The best order of 4 unequal ions on a ring

4 classical particles move on a circle of radius 1: 2 of kind A (charge q = 1), 1 of kind B (charge q = 2) and 1 of kind C (charge q = 3). A pair at chord distance r adds qq′/r. Find the order in the ground state, and enclose its energy E₀.

Bounds, including the cost of other orders, are rounded outwards (lower ones down, upper ones up), and the closest rival's energy down and its slack up. Percentages come from the printed bounds.

Clusters first. Each pair is best off diametrically opposite, which gives AA 1 × 0.5, AB 2 × 1, AC 2 × 1.5, BC 1 × 3. So E₀ ≥ 8.5. The sum of a triple's three such pair energies has the minimum (certified as below) AAB 2.859 (×1), AAC 3.954 (×1), ABC 6.228 (×2). Each pair lies in 2 triples, and dividing the total by 2 gives E₀ ≥ 9.63.

In a fixed cyclic order a pair's angle θ stays between 0 and 2π, and with r = 2 sin(θ/2) its energy has a second derivative of at least (1/8)qq′. Under shifts δ with Σqδ = 0, the pairs' Taylor terms ½ × (1/8)qq′(δ − δ′)² add up to (7/16)Σqδ², as Σq = 7. So trial angles with net torques G (per radian) bound their whole order by E ≥ E_trial − Σ (4/7)G²/q. Take ABAC at 0, 83, 166, 263 degrees. For each later particle, a row gives the distance, the pair energy and the torque on that particle, each calculated from the angles.
A₁ | 1.3252, 1.50916, 0.8529 | 1.9851, 0.50375, 0.0309 | 1.4979, 2.00279, −0.886
B₂ | 1.3252, 1.50916, 0.8529 | 2, 3, 0
A₃ | 1.4979, 2.00279, 0.886
particle | G | slack
A₁ | 0.0022 | 2.8×10⁻⁶
B₂ | 0 | 0
A₃ | −0.0022 | 2.8×10⁻⁶
C₄ | 0 | 0
The rows' pair energies sum to 4.0157 + 4.50916 + 2.00279. The minimum for ABAC is therefore in [10.52764, 10.52766].

trial for ABAC | lower | upper | gap/E₀
equal spacing | 10.42 | 10.58 | 1.5%
equilibrium rounded to 5° | 10.510 | 10.533 | 0.22%
equilibrium rounded to 1° | 10.5276479 | 10.5276532 | 5.0×10⁻⁵%
equilibrium rounded to 0.1° | 10.5276449 | 10.5276537 | 8.4×10⁻⁵%
Measured from the final upper bound, the cluster bounds leave 19% and 8.5%.

The closest rival, AABC, taken at 0, 65, 145, 265, has the torques 0.0365, −0.0624, 0.0923, −0.0664, so it can't go below its energy less its slack, 10.5565 − 0.0063 = 10.5502. Certifying all 2 orders (up to rotation and reflection) at their equilibria, in interval arithmetic, took under 0.01 s.
rank | order | spacings, each to the nearest degree | E, at least
1 | ABAC | 83, 83, 97, 97 | 10.5276515
2 | AABC | 64, 82, 118, 96 | 10.5549
The first equilibrium's energy is at most 10.5276516. So 10.5276515 ≤ E₀ ≤ 10.5276516, and the ground state is ABAC. Any inequivalent order costs at least 0.027 more, about 0.26% of E₀.